Six strictly correlated electrons in a dome-shaped dot

In the continuous plane, six electrons have a density ρ ∝ (1 − r²/4)² for r < 2. Pairs at distance d repel with w = 1/d − 1/√(d² + 4). V is the least mean repulsion of any plan, a joint distribution of the 6 positions with density ρ.

Bounds on V are rounded outwards (lower ones down, upper ones up), and percentages come from the printed numbers unless stated otherwise.

A first bound uses only ∫r²ρ = 6·1 = 6. As Σ_{i<j} d² = 6Σ|r_i|² − |Σr_i|², the mean d² of the 15 pairs is at most (2/5)·6 = 2.4, and since w is falling and convex in d², V is at least 15 times w at that d²: V ≥ 3.75.

Upper bounds. The mean number N(r) within r is 1, 2, … at r = 0.486, 0.711, 0.908, 1.11, 1.34. Cut ρ into 2400 thin annuli of equal weight, deal them into 400 equally likely configurations, optimize each one's angles and rotate it at random. Placing electrons at N(r) = t, 1 + t, 2 + t, … for 0 < t < 1 gives V ≤ 5.5222, the zigzag t, 2 − t, 2 + t, 4 − t, 4 + t, … gives 5.4523, and annealing the deal gives 5.4140 (7 s).

Lower bounds. Suppose w ≥ g = u(r) + u(r′) + Σ_{l≤L} K_l(r, r′) cos lθ at all radii and mutual angles θ, where each kernel K_l is positive semidefinite. Summed over all pairs and self-pairs, its term is a sum of squared multipole moments, which average at least those of ρ (zero for l > 0). So V ≥ 5∫ρu + ½∬ρρK₀ − ½Σ∫ρK_l(r, r). A semidefinite program finds g in 18 radial splines, and interval arithmetic checks it everywhere, lowering it slightly where needed. Gaps to the best plan are relative to its repulsion:
L | unknowns | V ≥ | gap | time | g at r = r′ = 0.91
0 | 171 | 3.3983 | 37% | 5 s | 0.180
1 | 342 | 4.9138 | 9.2% | 7 s | 0.347 + 0.232 cos θ
2 | 513 | 5.3344 | 1.5% | 7 s | 0.453 + 0.375 cos θ + 0.101 cos 2θ
3 | 684 | 5.4031 | 0.20% | 8 s | 0.509 + 0.457 cos θ + 0.159 cos 2θ + 0.034 cos 3θ
4 | 855 | 5.4032 | 0.20% | 9 s | 0.510 + 0.457 cos θ + 0.160 cos 2θ + 0.034 cos 3θ
Terms of g under 0.0005 in size are left out.

So 5.4032 ≤ V ≤ 5.4140. What follows is uncertified. In the best plan, multipole fluctuations account for 12% of the unrounded gap (l = 0), 17% (l = 1), 8% (l = 2) and 3% (l = 3). The rest is any other l, w − g on the plan's pairs, and discretization.

The bound's derivative approximates the Kantorovich potential v = δV/δρ; a trap −v would balance the repulsion. The last three columns are averages over the best plan, for an electron at r and for the count within r:
r | N(r) | ρ | v − v(1.6) | outward force | distance to nearest neighbour | count's variance
0.21 | 0.20 | 1.4 | 2.39 | 0.73 | 0.95 | 0.16
0.37 | 0.60 | 1.3 | 2.23 | 1.5 | 0.90 | 0.24
0.52 | 1.14 | 1.2 | 1.98 | 1.9 | 0.89 | 0.12
0.64 | 1.66 | 1.2 | 1.75 | 2.0 | 0.92 | 0.51
0.75 | 2.19 | 1.1 | 1.51 | 2.2 | 0.89 | 0.95
0.86 | 2.75 | 0.95 | 1.28 | 2.2 | 0.98 | 0.42
0.96 | 3.27 | 0.85 | 1.07 | 2.1 | 0.96 | 0.21
1.1 | 3.96 | 0.70 | 0.782 | 1.9 | 0.99 | 0.76
1.2 | 4.43 | 0.59 | 0.595 | 1.8 | 1.0 | 0.61
1.3 | 4.84 | 0.48 | 0.423 | 1.6 | 1.1 | 0.51
1.5 | 5.50 | 0.27 | 0.127 | 1.3 | 1.2 | 0.25
1.6 | 5.72 | 0.19 | 0 | 1.2 | 1.3 | 0.20

How closely the rounded series for g follow w at r = r′ = 0.91 (rounded and not yet lowered, they can slightly exceed it):
θ | w | L = 1 | L = 2 | L = 4
15° | 3.713 | 0.571 | 0.903 | 1.114
30° | 1.636 | 0.548 | 0.828 | 0.986
45° | 0.964 | 0.511 | 0.718 | 0.809
60° | 0.644 | 0.463 | 0.590 | 0.625
75° | 0.465 | 0.407 | 0.463 | 0.466
90° | 0.357 | 0.347 | 0.352 | 0.350
105° | 0.287 | 0.287 | 0.268 | 0.277
120° | 0.242 | 0.231 | 0.215 | 0.236
150° | 0.193 | 0.146 | 0.179 | 0.194
180° | 0.180 | 0.115 | 0.179 | 0.179

Each program's dual is a relaxed pair distribution. In any plan 6 + 2⟨Σ_{i<j} cos lθ⟩ is a mean square, but these distributions need to keep it nonnegative only for l ≤ L:
l | L = 1 | L = 2 | L = 4 | plan
1 | 0.3 | 0.5 | 0.4 | 0.4
2 | −19 | 0.8 | 1.1 | 0.8
3 | 18 | −11 | 0.5 | 0.4
4 | 24 | 26 | 3 | 2.5
5 | −11 | 6 | 15 | 12
6 | −0.8 | 13 | 8 | 13

Some of the plan's configurations, as radii and angles from the outermost, with their repulsion before rounding:
1.2 at 0°, 1.0 at 73°, 0.97 at 288°, 0.88 at 144°, 0.87 at 216°, 0.15 at 9°: repulsion 5.77
1.5 at 0°, 1.1 at 74°, 0.94 at 290°, 0.80 at 218°, 0.78 at 144°, 0.26 at 11°: repulsion 5.59
1.8 at 0°, 1.2 at 131°, 1.1 at 237°, 0.69 at 55°, 0.62 at 314°, 0.34 at 178°: repulsion 5.17
1.6 at 0°, 1.4 at 138°, 1.0 at 245°, 0.73 at 65°, 0.52 at 321°, 0.40 at 175°: repulsion 5.19
1.5 at 0°, 1.5 at 136°, 1.1 at 248°, 0.71 at 68°, 0.47 at 320°, 0.46 at 176°: repulsion 5.20